LiBe⁶⁺ at a bond length of 0.2: a lower bound from the local energy, built term by term

An electron moves around two fixed nuclei on the z axis: A, of charge 4, at z = −0.1, and B, of charge 3, at z = 0.1. Its distances are a from A and b from B. E is the ground-state energy. In atomic units, without the constant Coulomb energy between A and B,
  H = −∇²/2 + V, with V = −4/a − 3/b.
A large variational calculation gives E ≈ −19.8344 (computed), and the continuum starts at 0. The task is to prove a lower bound without a basis set.

The configurations are |a − b| ≤ 0.2 ≤ a + b. Let c = (a² + b² − 0.04)/(2ab), the cosine of the angle between the directions to A and B. The lowest state is unique and has no nodes, so it is a function of a and b. With Δ = ∇²,
  |∇a|² = 1, |∇b|² = 1, ∇a·∇b = c, Δa = 2/a, Δb = 2/b.

The local energy of φ = exp(−S) is
  W = Hφ/φ = V + ΔS/2 − |∇S|²/2.
For any state ψ of this form, integration by parts gives ⟨ψ|H − W|ψ⟩ = ∫|∇ψ − ψ∇φ/φ|²/2 ≥ 0, so E ≥ inf W (Barta's inequality). Here S must be finite inside the region. It may have cusps, but no kink across a surface, which would add a delta function to W. W is concave in the coefficients of S, so optimizing them is a convex problem with one constraint for each configuration, and only a few constraints are active. Adding a multiple of f to S changes W at the rate Δf/2 − ∇S·∇f. It can raise the best bound by at most its coefficient times the sum of these rates, weighted by the active constraints' Lagrange multipliers. Limits are for ε → 0⁺. Where W diverges, the constraint is that its leading coefficient is not negative, and the rates are those of that coefficient. The rates use the printed coefficients. Multipliers and optimized values are only computed. The multipliers add up to 1, apart from those where W diverges, and negligible ones are left out. “Proved” means that W ≥ the bound, with its denominators cleared, was verified rigorously for all configurations by Bernstein subdivision. Proved bounds are rounded down, and the gaps and their percentages come from the bounds and E as printed.

Start with S = αa + βb, for which
  W = (α − 4)/a + (β − 3)/b − α²/2 − β²/2 − αβc.
With β = 3 and α = 4, E ≥ −24.5 is proved, which leaves a gap of 4.7 to the computed E.
At the optimum, the active constraints are:
  (1) a = 0.5, b = 0.7 (on the axis, on the side of A): W = −α²/2 − αβ − β²/2 + 2α + 10β/7 − 86/7, multiplier 1
  (2) a = 0.2 + ε, b = ε (at B): εW → β − 3, multiplier 5.6
  (3) a = ε, b = 0.2 + ε (at A): εW → α − 4, multiplier 5
Constraint (1) lies on a = b − 0.2, where
  W = (β − 3)/b − (α + β)²/2 + 5(α − 4)/(5b − 1).

Each new term comes from a scan of simple ones, with constants sized from the variational wave function. Every candidate in turn is added, with all the coefficients roughly optimized, and one is picked by how much of the gap it closes, with a penalty for a long Δf. The other candidates shown are sampled afterwards, favouring those that gain, but leaving out any that beat it or nearly tie. Pairs of the candidates shown are tried too, though some may be skipped. A pair is kept only if it looks clearly better than those tried that include the term picked and have no tiny coefficient. The search also tries dropping a term that it added earlier, or changing any constant in it. These tries are reported only when they are adopted.

Round 1. About 25 candidates are tried for a term γf, including these:
  f = ln(0.03 + (a − b)²), Δf = 4(a − b)/(a(0.03 + (a − b)²)) − 4(a − b)/(b(0.03 + (a − b)²)) + 4(1 − c)/(0.03 + (a − b)²) + 8(a − b)²(c − 1)/(0.03 + (a − b)²)².
  f = ln(1/200 + (a − b)²), Δf = 4(a − b)/(a(1/200 + (a − b)²)) − 4(a − b)/(b(1/200 + (a − b)²)) + 4(1 − c)/(1/200 + (a − b)²) + 8(a − b)²(c − 1)/(1/200 + (a − b)²)².
  f = (a − b)⁴, Δf = 8(a − b)³/a − 8(a − b)³/b + 24(1 − c)(a − b)².
  f = (a − b)⁵, Δf = 10(a − b)⁴/a − 10(a − b)⁴/b + 40(1 − c)(a − b)³.
With all the coefficients optimized again:
  f | rates at (1), (2), (3) | weighted sum | best γ | bound
  ln(0.03 + (a − b)²) | −3.3, −5.7, −5.7 | −64 | −0.084 | −21.3
  ln(1/200 + (a − b)²) | −5.1, −8.9, −8.9 | −99 | −0.023 | −23.1
  (a − b)⁴ | −0.018, −0.032, −0.032 | −0.36 | −21 | −21.7
  (a − b)⁵ | 0.00457, −0.008, 0.008 | −0.00023 | no gain (meaning under about 1% of what is left to gain)
Keep ln(0.03 + (a − b)²), so that S = αa + βb + γ ln(0.03 + (a − b)²).
With γ = −0.084, β = 2.6 and α = 3.6, E ≥ −21.37 is proved, which leaves a gap of 1.5.
At the optimum, the active constraints are:
  (1) a = 0.21, b = 0.21 (in the midplane): multiplier 0.54
  (2) a = 0.105, b = 0.305 (on the axis, on the side of A): multiplier 0.24
  (3) a = 0.31, b = 0.11 (on the axis, on the side of B): multiplier 0.22
Constraint (3) lies on a = 0.2 + b, where
  W = (7β − 40γ − 21)/(7b) − (α + β)²/2 + 5(7α + 40γ − 28)/(7(1 + 5b)).

Round 2. About 20 candidates are tried for a term δf, including these:
  f = ln(0.1 + ab), Δf = 2a/(b(0.1 + ab)) + 2b/(a(0.1 + ab)) + 2c/(0.1 + ab) − a²/(0.1 + ab)² − b²/(0.1 + ab)² − 2abc/(0.1 + ab)².
  f = ln(0.3 + ab), Δf = 2a/(b(0.3 + ab)) + 2b/(a(0.3 + ab)) + 2c/(0.3 + ab) − a²/(0.3 + ab)² − b²/(0.3 + ab)² − 2abc/(0.3 + ab)².
  f = a/(a + b), Δf = 2/(a(a + b)) − 2(2 + c)/(a + b)² − 2a/(b(a + b)²) + 4a(1 + c)/(a + b)³.
  f = (a − b)⁵.
  f = (a − b)⁴.
With all the coefficients optimized again:
  f | rates at (1), (2), (3) | weighted sum | best δ | bound
  ln(0.1 + ab) | 0.41, 8.1, 6.8 | 3.7 | 0.12 | −21.02
  ln(0.3 + ab) | 0.97, 4.4, 3.9 | 2.4 | 0.20 | −20.91
  a/(a + b) | −0.540, 2.05, −1.54 | −0.14 | no gain
  (a − b)⁵ | 0, 0.050, −0.047 | 0.0017 | 25 | −21.31
  (a − b)⁴ | 0, −0.20, −0.19 | −0.090 | −14 | −20.49
Keep (a − b)⁴, so that S = αa + βb + γ ln(0.03 + (a − b)²) + δ(a − b)⁴.
With δ = −13, γ = −0.056, β = 2.5 and α = 3.54, E ≥ −20.51 is proved, which leaves a gap of 0.68.
At the optimum, the active constraints are:
  (1) a = 0.21, b = 0.216 (on the side of A): multiplier 0.42
  (2) a = 0.137, b = 0.29 (on the side of A): multiplier 0.34
  (3) a = 0.293, b = 0.131 (on the side of B): multiplier 0.24

Round 3. About 20 candidates are tried for a term ηf, including these:
  f = (a − b)³, Δf = −6a²/b + 30a + 6b²/a − 30b − 12ac + 12bc.
  f = 1/(a² + b²), Δf = −12/(a² + b²)² + 8a²/(a² + b²)³ + 8b²/(a² + b²)³ + 16abc/(a² + b²)³.
  f = ln(a + b), Δf = 2/(a(a + b)) + 2/(b(a + b)) − 2(1 + c)/(a + b)².
  f = b²/(0.03 + b²), Δf = 6/(0.03 + b²) − 14b²/(0.03 + b²)² + 8b⁴/(0.03 + b²)³.
  f = ln(0.3 + ab).
With all the coefficients optimized again:
  f | rates at (1), (2), (3) | weighted sum | best η | bound
  (a − b)³ | −0.016, 0.049, −0.16 | −0.028 | no gain
  1/(a² + b²) | 520, 470, 480 | 490 | 0.00019 | −20.40
  ln(a + b) | −8.7, −10, −10 | −9.5 | −0.042 | −20.12
  b²/(0.03 + b²) | −7.0, −6.8, 1.4 | −4.9 | −0.047 | −20.38
  ln(0.3 + ab) | 1.0, 2.3, 2.7 | 1.9 | 0.24 | −20.07
Keep ln(0.3 + ab), so that S = αa + βb + γ ln(0.03 + (a − b)²) + δ(a − b)⁴ + η ln(0.3 + ab).
With η = 0.25, δ = −11, γ = −0.048, β = 2.31 and α = 3.358, E ≥ −20.08 is proved, which leaves a gap of 0.25.
At the optimum, the active constraints are:
  (1) a = 0.515, b = 0.346 (on the side of B): multiplier 0.44
  (2) a = 0.156, b = 0.162 (on the side of A): multiplier 0.26
  (3) a = 0.089, b = 0.239 (on the side of A): multiplier 0.21
  (4) a = 0.246, b = 0.085 (on the side of B): multiplier 0.09

Round 4. Try other constants in the term ln(0.03 + (a − b)²), written as ln((a − b)² + k):
  k = 0.005: −20.624
  k = 0.01: −20.369
  k = 0.1: −19.982
  k = 0.2: −19.997
Keep k = 0.1, so that S = αa + βb + γ ln(0.1 + (a − b)²) + δ(a − b)⁴ + η ln(0.3 + ab).
With η = 0.24, δ = −5, γ = −0.1486, β = 2.304 and α = 3.354, E ≥ −19.985 is proved, which leaves a gap of 0.15.
At the optimum, the active constraints are:
  (1) a = 0.522, b = 0.325 (on the side of B): multiplier 0.41
  (2) a = 0.11, b = 0.22 (on the side of A): multiplier 0.26
  (3) a = 0.135, b = 0.19 (on the side of A): multiplier 0.24
  (4) a = 0.259, b = 0.083 (on the side of B): multiplier 0.09

Round 5. About 20 candidates are tried for a term ζf, including these:
  f = ln(a + b).
  f = (a − b)³.
  f = ln(0.1 + ab).
  f = b²/(0.3 + b²), Δf = 6/(0.3 + b²) − 14b²/(0.3 + b²)² + 8b⁴/(0.3 + b²)³.
  f = a²/(0.1 + a²), Δf = 6/(0.1 + a²) − 14a²/(0.1 + a²)² + 8a⁴/(0.1 + a²)³.
With all the coefficients optimized again:
  f | rates at (1), (2), (3), (4) | weighted sum | best ζ | bound
  ln(a + b) | −11, 2.8, 3.7, 0.26 | −2.9 | −0.022 | −19.921
  (a − b)³ | −0.13, −0.25, −0.23, −0.54 | −0.22 | −0.29 | −19.945
  ln(0.1 + ab) | −12, 9.3, 6.9, 16 | 0.59 | 0.012 | −19.980
  b²/(0.3 + b²) | −3.6, 2.0, 3.5, 6.5 | 0.47 | 0.041 | −19.974
  a²/(0.1 + a²) | −4.5, 12, 8.8, −4.8 | 3.0 | 0.015 | −19.961
Keep ln(a + b), so that S = αa + βb + γ ln(0.1 + (a − b)²) + δ(a − b)⁴ + η ln(0.3 + ab) + ζ ln(a + b).
With ζ = −0.022, η = 0.145, δ = −5.5, γ = −0.156, β = 2.41 and α = 3.461, E ≥ −19.926 is proved, which leaves a gap of 0.092.
At the optimum, the active constraints are:
  (1) a = 0.437, b = 0.252 (on the side of B): multiplier 0.53
  (2) a = 0.113, b = 0.231 (on the side of A): multiplier 0.27
  (3) a = 0.14, b = 0.19 (on the side of A): multiplier 0.09
  (4) a = 0.076, b = 0.124 (between A and B, on the side of A): multiplier 0.06
  (5) a = 0.284, b = 0.106 (on the side of B): multiplier 0.05

Round 6. About 19 candidates are tried for a term κf, including these:
  f = b²/(0.03 + b²).
  f = (a − b)³.
  f = a/(0.3 + b), Δf = 2/(a(0.3 + b)) − 2a/(b(0.3 + b)²) − 2c/(0.3 + b)² + 2a/(0.3 + b)³.
  f = ln(1/200 + (a − b)²).
With all the coefficients optimized again:
  f | rates at (1), (2), (3), (4), (5) | weighted sum | best κ | bound
  b²/(0.03 + b²) | −9.4, −6.0, −3.1, 29, 13 | −4.5 | −0.0017 | −19.916
  (a − b)³ | −0.14, −0.20, −0.20, −0.56, −0.41 | −0.20 | −0.30 | −19.889
  a/(0.3 + b) | −4.4, 6.3, 4.6, 30, −13 | 0.93 | 0.0062 | −19.916
  ln(1/200 + (a − b)²) | −17, −70, 51, 170, −63 | −16 | no gain
Keep (a − b)³, so that S = αa + βb + γ ln(0.1 + (a − b)²) + δ(a − b)⁴ + η ln(0.3 + ab) + ζ ln(a + b) + κ(a − b)³.
With κ = −0.3, ζ = −0.022, η = 0.15, δ = −5.6, γ = −0.1542, β = 2.3944 and α = 3.462, E ≥ −19.891 is proved, which leaves a gap of 0.057.
At the optimum, the active constraints are:
  (1) a = 0.444, b = 0.28 (on the side of B): multiplier 0.26
  (2) a = 0.28, b = 0.447 (on the side of A): multiplier 0.25
  (3) a = 0.104, b = 0.258 (on the side of A): multiplier 0.18
  (4) a = 0.257, b = 0.106 (on the side of B): multiplier 0.12
  (5) a = 0.16, b = 0.162 (on the side of A): multiplier 0.12
  (6) a = 0.099, b = 0.101 (between A and B, on the side of A): multiplier 0.07

Round 7. About 18 candidates are tried for a term νf, including these:
  f = ln(0.01 + (a − b)²), Δf = 4(a − b)/(a(0.01 + (a − b)²)) − 4(a − b)/(b(0.01 + (a − b)²)) + 4(1 − c)/(0.01 + (a − b)²) + 8(a − b)²(c − 1)/(0.01 + (a − b)²)².
  f = (a − b)⁶, Δf = 12(a − b)⁵/a − 12(a − b)⁵/b + 60(1 − c)(a − b)⁴.
  f = (a − b)⁵.
  f = a/(0.1 + b), Δf = 2/(a(0.1 + b)) − 2a/(b(0.1 + b)²) − 2c/(0.1 + b)² + 2a/(0.1 + b)³.
  f = ln(0.1 + ab).
With all the coefficients optimized again:
  f | rates at (1), (2), (3), (4), (5), (6) | weighted sum | best ν | bound
  ln(0.01 + (a − b)²) | −13, −12, −54, −59, 150, 400 | 23 | 0.00095 | −19.875
  (a − b)⁶ | 0.00021, 0.00017, 0.0025, 0.0023, 0.00000000037, 0.00000000096 | 0.00082 | 26 | −19.871
  (a − b)⁵ | −0.00012, 0.00029, −0.0078, 0.0073, −0.00000012, −0.00000032 | −0.00049 | no gain
  a/(0.1 + b) | −0.91, −2.4, 9.5, −19, 7.1, 55 | 3.3 | no gain
  ln(0.1 + ab) | −10, −10, 10, 10, 6.5, 9.1 | −0.68 | −0.016 | −19.883
Keep (a − b)⁶, so that S = αa + βb + γ ln(0.1 + (a − b)²) + δ(a − b)⁴ + η ln(0.3 + ab) + ζ ln(a + b) + κ(a − b)³ + ν(a − b)⁶.
With ν = 26, κ = −0.28, ζ = −0.023, η = 0.142, δ = −6.7, γ = −0.1533, β = 2.4 and α = 3.468, E ≥ −19.873 is proved, which leaves a gap of 0.039.

In all, S = 3.468a + 2.4b − 0.1533 ln(0.1 + (a − b)²) − 6.7(a − b)⁴ + 0.142 ln(0.3 + ab) − 0.023 ln(a + b) − 0.28(a − b)³ + 26(a − b)⁶
gives E ≥ −19.873. The gap is 0.83% of the first one, and 0.19% of the binding energy. Optimized, all the terms give −19.871, and leaving out one that was added earlier would give:
  without ln(0.1 + (a − b)²): −20.81
  without (a − b)⁴: −19.981
  without ln(0.3 + ab): −19.952
  without ln(a + b): −19.935
  without (a − b)³: −19.921